Three-index conditions on a few orbitals: pyridazine (C₄H₄N₂) with C3–H3 at 1.8 Å, (10e, 9o)

The model geometry is planar C2v, with these bond lengths in Å: C1–C2 1.38; C1–C4, C2–C3 1.39; C3–N1, C4–N2 1.32; N1–N2 1.30; C1–H1, C2–H2 1.08; C3–H3, C4–H4 1.08. Angles: C4–C1–C2 117°, H1–C1–C2 122°, H4–C4–C1 122°. From there C3–H3 is set to 1.8 Å, the pieces moving rigidly. H is the Coulomb Hamiltonian of 10 electrons in the 9 natural orbitals of a ¹A′ CASSCF/6-31G solution, with 16 inner orbitals (16 a′) kept full. This finite model is defined by its integrals in double precision, and its lower bounds say nothing about the continuum.

Orbitals (Cs labels; main atomic weights):
1 (a′): on N1; N1 2p 55%, N1 2s 32%
2 (a″): π(C–C, C–N, N–N); C1 2p 21%, C2 2p 18%, C4 2p 18%
3 (a″): π(C3–N1, C1–C4); C3 2p 32%, C4 2p 28%, N1 2p 23%
4 (a″): π(C1–C2, N1–N2); N2 2p 35%, C2 2p 28%, N1 2p 17%
5 (a′): σ(C3–H3); H3 1s 49%, C3 2p 37%
6 (a′): σ*(C3–H3); H3 1s 51%, C3 2p 31%
7 (a″): π*(C1–C2, N1–N2); N1 2p 30%, N2 2p 26%, C1 2p 22%
8 (a″): π*(C–C, C–N); C3 2p 35%, C4 2p 32%, C2 2p 11%
9 (a″): π*(C–C, C–N, N–N); C1 2p 24%, C2 2p 22%, C4 2p 19%

The determinant Φ with occupations |222220000⟩ lies at −262.3902 hartree. E is H's lowest singlet eigenvalue, in millihartree (mEh) from there, and −E will be called the correlation energy. On which orbitals must T1 and T2′ be imposed to mend the DQG lower bound?

Energy bounds are rounded outwards (lower ones down, upper ones up). The gaps and percentages that follow come from the printed numbers.

⟨H⟩ is linear in the one- and two-electron density matrices (the moments), so its minimum under conditions that every state obeys is a lower bound, here certified in interval arithmetic. The minimizing moments are called the optimum. With annihilators a, occupations n = a†a and their total N, ⟨B†B⟩ ≥ 0 for any linear combination B of monomials aa (D), a†a† (Q) or a†a (G). For aaa (T1) or a†aa (T2), the three-electron terms cancel in ⟨B†B + BB†⟩ ≥ 0. T2′ is ⟨B†B + CC†⟩ ≥ 0, where C is of type a†aa and B adds single annihilators to it. The moments are spin-invariant, and obey the sum rules ⟨X(N − 10)⟩ = ⟨XS_z⟩ = 0 for X = 1 or a†a.

Full CI (2,688 ¹A′ functions) gives a state Ψ with the leading weights |222220000⟩ 0.805, |222202000⟩ 0.058, |221120110⟩ 0.026, |222020200⟩ 0.020, |220220020⟩ 0.016, |212120101⟩ 0.013 and occupations 1.994, 1.953, 1.889, 1.886, 1.858, 0.145, 0.121, 0.108, 0.045. Ψ proves E ≤ −144.796 and is numerically exact, so a lower bound's gap to that is its own slack. DQG gives E ≥ −168.2 in 0.5 s, a gap of 23.404 mEh, or 16% of the correlation energy.

Restricted to k orbitals, T1 and T2′ are matrices with one row for each operator, or k(2k² − k + 1) spin-adapted rows. The DQG optimum, with (uncertified) occupations 1.985, 1.941, 1.875, 1.876, 1.850, 0.155, 0.135, 0.126, 0.057, violates them by over 10⁻⁵ on 10 of the 36 pairs, 65 of the 84 triples and 123 of the 126 quadruples of orbitals. An eigenvalue is the least value of a condition's mean square over B with coefficients of norm 1. Each line below adds the conditions on one of the most violated sets to DQG, or on all sets of a size at once, as separate matrices.
orbitals | rows | lowest eigenvalue | E ≥ | DQG gap closed
{5,9} | 14 | −0.0058 | −168.2 | 0%
{2,9} | 14 | −0.0055 | −168.1 | 0.4%
{4,7,8} | 48 | −0.011 | −167.9 | 1.3%
{2,4,8} | 48 | −0.010 | −167.9 | 1.3%
{3,7,9} | 48 | −0.0088 | −167.9 | 1.3%
{3,4,7,8} | 116 | −0.017 | −167.4 | 3.4%
{2,3,8,9} | 116 | −0.015 | −167.1 | 4.7%
{2,4,7,9} | 116 | −0.015 | −167.1 | 4.7%
{2,3,4,8} | 116 | −0.014 | −167.3 | 3.8%
all pairs | 504 | – | −168.0 | 0.9%
all triples | 4032 | – | −166.8 | 6.0%

Now grow the best of those quadruples, 2 [π(C–C, C–N, N–N)], 4 [π(C1–C2, N1–N2)], 7 [π*(C1–C2, N1–N2)] and 9 [π*(C–C, C–N, N–N)], by adding each time the orbital that exposes the lowest eigenvalue. The DQG optimum violates T1 on the set. Take B₁ = a₄↑a₂↓a₂↑, B₂ = a₉↓a₉↑a₄↑, B₃ = a₇↓a₇↑a₄↑ and B₄ = a₉↓a₇↑a₂↑ (braces are anticommutators).
rounded mean of | Ψ | DQG
{B₁†, B₁} = n₂↑n₂↓n₄↑ + (1−n₂↑)(1−n₂↓)(1−n₄↑) = 1 − n₂↑ − n₂↓ − n₄↑ + n₂↑n₂↓ + n₂↑n₄↑ + n₂↓n₄↑ | 0.9138 | 0.9318
{B₂†, B₂} = n₄↑n₉↑n₉↓ + (1−n₄↑)(1−n₉↑)(1−n₉↓) | 0.0487 | 0.0393
{B₃†, B₃} = n₄↑n₇↑n₇↓ + (1−n₄↑)(1−n₇↑)(1−n₇↓) | 0.0127 | 0.0127
{B₄†, B₄} = n₂↑n₇↑n₉↓ + (1−n₂↑)(1−n₇↑)(1−n₉↓) | 0.0107 | 0.0077
{B₁†, B₂} = [n₄↑ + (1−n₄↑)]a†₂↑a†₂↓a₉↓a₉↑ = a†₂↑a†₂↓a₉↓a₉↑ | −0.0487 | −0.0266
{B₁†, B₃} = [n₄↑ + (1−n₄↑)]a†₂↑a†₂↓a₇↓a₇↑ = a†₂↑a†₂↓a₇↓a₇↑ | −0.0432 | −0.0745
{B₁†, B₄} = [n₂↑ + (1−n₂↑)]a†₂↓a†₄↑a₉↓a₇↑ = a†₂↓a†₄↑a₉↓a₇↑ | 0.0479 | 0.0627
{B₂†, B₃} = [n₄↑ + (1−n₄↑)]a†₉↑a†₉↓a₇↓a₇↑ = a†₉↑a†₉↓a₇↓a₇↑ | 0.0091 | 0.0141
{B₂†, B₄} = [n₉↓ + (1−n₉↓)]a†₄↑a†₉↑a₇↑a₂↑ = a†₄↑a†₉↑a₇↑a₂↑ | −0.0128 | −0.0117
{B₃†, B₄} = [n₇↑ + (1−n₇↑)]a†₄↑a†₇↓a₉↓a₂↑ = a†₄↑a†₇↓a₉↓a₂↑ | −0.0040 | −0.0047
For B = B₁ − 3B₂ + 5B₃ − 7B₄, the last column gives ⟨B†B + BB†⟩ = 0.9318 + 9×0.0393 + 25×0.0127 + 49×0.0077 + 6×0.0266 − 10×0.0745 − 14×0.0627 − 30×0.0141 − 42×0.0117 + 70×0.0047 = −0.0683, against 0.8529 in Ψ.
The DQG optimum violates T2′ on the set. Take B₁ = n₂↓a₂↑, B₂ = a₂↑, B₃ = a†₄↑a₉↑a₇↑ and B₄ = a†₉↓a₉↑a₂↓, with {B₁†, B₃} = 0.
rounded mean of | Ψ | DQG
{B₁†, B₁} = n₂↑n₂↓ + (1−n₂↑)n₂↓ = n₂↓ | 0.9765 | 0.9704
B₂†B₂ = n₂↑ | 0.9765 | 0.9704
{B₃†, B₃} = (1−n₄↑)n₇↑n₉↑ + n₄↑(1−n₇↑)(1−n₉↑) | 0.9069 | 0.9203
{B₄†, B₄} = n₂↓n₉↑(1−n₉↓) + (1−n₂↓)(1−n₉↑)n₉↓ | 0.0128 | 0.0054
B₁†B₂ = n₂↑n₂↓ | 0.9598 | 0.9588
{B₁†, B₄} = a†₉↓a₉↑a₂↓a†₂↑a†₂↓a₂↓ = −a†₂↑a†₉↓a₉↑a₂↓ | −0.0038 | −0.0055
B₂†B₃ = a†₂↑a†₄↑a₉↑a₇↑ | −0.0193 | −0.0147
B₂†B₄ = a†₂↑a†₉↓a₉↑a₂↓ | 0.0038 | 0.0055
{B₃†, B₄} = −[n₉↑ + (1−n₉↑)]a†₇↑a†₉↓a₄↑a₂↓ = −a†₇↑a†₉↓a₄↑a₂↓ | −0.0479 | −0.0627
For B = 4B₁ − 4B₂ + B₃ + 11B₄ and C = 4B₁ + B₃ + 11B₄, the last column gives ⟨B†B + CC†⟩ = 16×0.9704 + 16×0.9704 + 0.9203 + 121×0.0054 − 32×0.9588 − 88×0.0055 + 8×0.0147 − 88×0.0055 − 22×0.0627 = −0.2849, against 1.4219 in Ψ. With 116 rows on {2,4,7,9} (0.5 s), E ≥ −167.1: 4.7% of the DQG gap is closed.

Adding orbital 1, 3, 5, 6 or 8 would expose an eigenvalue of −0.0011, −0.013, −0.0090, −0.0075 or −0.014, so 8 [π*(C–C, C–N)] is next. The previous optimum violates T1 on the enlarged set. Take B₁ = a₈↑a₇↑a₄↑, B₂ = a₉↑a₈↑a₂↑ and B₃ = a₉↑a₇↑a₂↑.
rounded mean of | Ψ | optimum
{B₁†, B₁} = n₄↑n₇↑n₈↑ + (1−n₄↑)(1−n₇↑)(1−n₈↑) = 1 − n₄↑ − n₇↑ − n₈↑ + n₄↑n₇↑ + n₄↑n₈↑ + n₇↑n₈↑ | 0.0071 | 0.0135
{B₂†, B₂} = n₂↑n₈↑n₉↑ + (1−n₂↑)(1−n₈↑)(1−n₉↑) | 0.0080 | 0.0067
{B₃†, B₃} = n₂↑n₇↑n₉↑ + (1−n₂↑)(1−n₇↑)(1−n₉↑) | 0.0070 | 0.0057
{B₁†, B₂} = −[n₈↑ + (1−n₈↑)]a†₄↑a†₇↑a₉↑a₂↑ = −a†₄↑a†₇↑a₉↑a₂↑ | 0.0055 | 0.0088
{B₁†, B₃} = [n₇↑ + (1−n₇↑)]a†₄↑a†₈↑a₉↑a₂↑ = a†₄↑a†₈↑a₉↑a₂↑ | −0.0018 | −0.0025
{B₂†, B₃} = [n₂↑n₉↑ − (1−n₂↑)(1−n₉↑)]a†₈↑a₇↑ = −(1 − n₂↑ − n₉↑)a†₈↑a₇↑ | −0.0002 | 0.0018
For B = 2B₁ − 3B₂ + 2B₃, the last column gives ⟨B†B + BB†⟩ = 4×0.0135 + 9×0.0067 + 4×0.0057 − 12×0.0088 − 8×0.0025 − 12×0.0018 = −0.0101, against 0.0504 in Ψ.
The previous optimum violates T2′ on the enlarged set. Take B₁ = a†₄↓a₇↑a₂↑, B₂ = a†₂↓a₈↑a₄↑ and B₃ = a†₄↓a₈↑a₂↑, with {B₁†, B₂} = 0.
rounded mean of | Ψ | optimum
{B₁†, B₁} = n₂↑(1−n₄↓)n₇↑ + (1−n₂↑)n₄↓(1−n₇↑) = n₄↓ − n₂↑n₄↓ + n₂↑n₇↑ − n₄↓n₇↑ | 0.0453 | 0.0415
{B₂†, B₂} = (1−n₂↓)n₄↑n₈↑ + n₂↓(1−n₄↑)(1−n₈↑) | 0.0310 | 0.0317
{B₃†, B₃} = n₂↑(1−n₄↓)n₈↑ + (1−n₂↑)n₄↓(1−n₈↑) | 0.0142 | 0.0065
{B₁†, B₃} = [n₂↑(1−n₄↓) − (1−n₂↑)n₄↓]a†₇↑a₈↑ = (n₂↑ − n₄↓)a†₇↑a₈↑ | 0.0118 | 0.0138
{B₂†, B₃} = −[n₈↑ + (1−n₈↑)]a†₄↑a†₄↓a₂↓a₂↑ = −a†₄↑a†₄↓a₂↓a₂↑ | −0.0101 | −0.0149
For B = B₁ − B₂ − 2B₃, the last column gives ⟨B†B + BB†⟩ = 0.0415 + 0.0317 + 4×0.0065 − 4×0.0138 − 4×0.0149 = −0.0156, against 0.0455 in Ψ. With 230 rows on {2,4,7,8,9} (0.7 s), E ≥ −163.86: 19% of the DQG gap is closed.

Adding orbital 1, 3, 5 or 6 would expose an eigenvalue of −0.0027, −0.016, −0.0065 or −0.0058, so 3 [π(C3–N1, C1–C4)] is next. The previous optimum violates T1 on the enlarged set. Take B₁ = a₇↑a₃↓a₃↑, B₂ = a₈↑a₄↓a₄↑ and B₃ = a₈↑a₃↓a₃↑, with {B₁†, B₂} = 0.
rounded mean of | Ψ | optimum
{B₁†, B₁} = n₃↑n₃↓n₇↑ + (1−n₃↑)(1−n₃↓)(1−n₇↑) = 1 − n₃↑ − n₃↓ − n₇↑ + n₃↑n₃↓ + n₃↑n₇↑ + n₃↓n₇↑ | 0.0540 | 0.0505
{B₂†, B₂} = n₄↑n₄↓n₈↑ + (1−n₄↑)(1−n₄↓)(1−n₈↑) | 0.0548 | 0.0498
{B₃†, B₃} = n₃↑n₃↓n₈↑ + (1−n₃↑)(1−n₃↓)(1−n₈↑) | 0.0130 | 0.0082
{B₁†, B₃} = [n₃↑n₃↓ − (1−n₃↑)(1−n₃↓)]a†₇↑a₈↑ = −(1 − n₃↑ − n₃↓)a†₇↑a₈↑ | 0.0168 | 0.0166
{B₂†, B₃} = [n₈↑ + (1−n₈↑)]a†₄↑a†₄↓a₃↓a₃↑ = a†₄↑a†₄↓a₃↓a₃↑ | 0.0111 | 0.0159
For B = B₁ + B₂ − 3B₃, the last column gives ⟨B†B + BB†⟩ = 0.0505 + 0.0498 + 9×0.0082 − 6×0.0166 − 6×0.0159 = −0.0209, against 0.0584 in Ψ.
The previous optimum violates T2′ on the enlarged set. Take B₁ = a†₃↓a₈↑a₂↑, B₂ = a†₃↓a₉↑a₄↑, B₃ = a†₂↓a₇↑a₃↑ and B₄ = a†₃↓a₇↑a₂↑, with {B₁†, B₃} = {B₂†, B₃} = 0.
rounded mean of | Ψ | optimum
{B₁†, B₁} = n₂↑(1−n₃↓)n₈↑ + (1−n₂↑)n₃↓(1−n₈↑) = n₃↓ − n₂↑n₃↓ + n₂↑n₈↑ − n₃↓n₈↑ | 0.0430 | 0.0429
{B₂†, B₂} = (1−n₃↓)n₄↑n₉↑ + n₃↓(1−n₄↑)(1−n₉↑) | 0.0392 | 0.0405
{B₃†, B₃} = (1−n₂↓)n₃↑n₇↑ + n₂↓(1−n₃↑)(1−n₇↑) | 0.0298 | 0.0262
{B₄†, B₄} = n₂↑(1−n₃↓)n₇↑ + (1−n₂↑)n₃↓(1−n₇↑) | 0.0158 | 0.0129
{B₁†, B₂} = [(1−n₃↓) + n₃↓]a†₂↑a†₈↑a₉↑a₄↑ = a†₂↑a†₈↑a₉↑a₄↑ | −0.0041 | −0.0050
{B₁†, B₄} = [n₂↑(1−n₃↓) − (1−n₂↑)n₃↓]a†₈↑a₇↑ = (n₂↑ − n₃↓)a†₈↑a₇↑ | −0.0115 | −0.0110
{B₂†, B₄} = [(1−n₃↓) + n₃↓]a†₄↑a†₉↑a₇↑a₂↑ = a†₄↑a†₉↑a₇↑a₂↑ | −0.0128 | −0.0137
{B₃†, B₄} = −[n₇↑ + (1−n₇↑)]a†₃↑a†₃↓a₂↓a₂↑ = −a†₃↑a†₃↓a₂↓a₂↑ | −0.0088 | −0.0139
For B = B₁ + B₂ + B₃ + 3B₄, the last column gives ⟨B†B + BB†⟩ = 0.0429 + 0.0405 + 0.0262 + 9×0.0129 − 2×0.0050 − 6×0.0110 − 6×0.0137 − 6×0.0139 = −0.0159, against 0.0474 in Ψ. With 402 rows on {2,3,4,7,8,9} (1.6 s), E ≥ −156.24: 51% of the DQG gap is closed.

Adding orbital 1, 5 or 6 would expose an eigenvalue of −0.0058, −0.0068 or −0.010, so 6 [σ*(C3–H3)] is next. With 644 rows on {2,3,4,6,7,8,9} (2.0 s), E ≥ −155.36: 55% of the DQG gap is closed.

Adding orbital 1 or 5 would expose an eigenvalue of −0.0076 or −0.021, so 5 [σ(C3–H3)] is next. With 968 rows on {2,3,4,5,6,7,8,9} (4.2 s), E ≥ −151.47: 71% of the DQG gap is closed.

Orbital 1 [on N1] comes last. With 1,386 rows on {1,2,3,4,5,6,7,8,9} (10 s), E ≥ −146.148: 94% of the DQG gap is closed, and 1.352 mEh (0.93% of the correlation energy) is left.

Leaving one orbital out loses part of the full gain, from DQG to T1 and T2′ on all orbitals:
orbital | occupation in Ψ | E ≥ | share of the full gain lost
1 [on N1] | 1.994 | −151.47 | 24%
2 [π(C–C, C–N, N–N)] | 1.953 | −159.23 | 59%
3 [π(C3–N1, C1–C4)] | 1.889 | −159.48 | 60%
4 [π(C1–C2, N1–N2)] | 1.886 | −157.32 | 51%
5 [σ(C3–H3)] | 1.858 | −152.79 | 30%
6 [σ*(C3–H3)] | 0.145 | −152.69 | 30%
7 [π*(C1–C2, N1–N2)] | 0.121 | −157.51 | 52%
8 [π*(C–C, C–N)] | 0.108 | −159.67 | 61%
9 [π*(C–C, C–N, N–N)] | 0.045 | −159.07 | 59%

So 6 of the 9 orbitals, with 29% of the rows, bring 54% of what all 9 gain.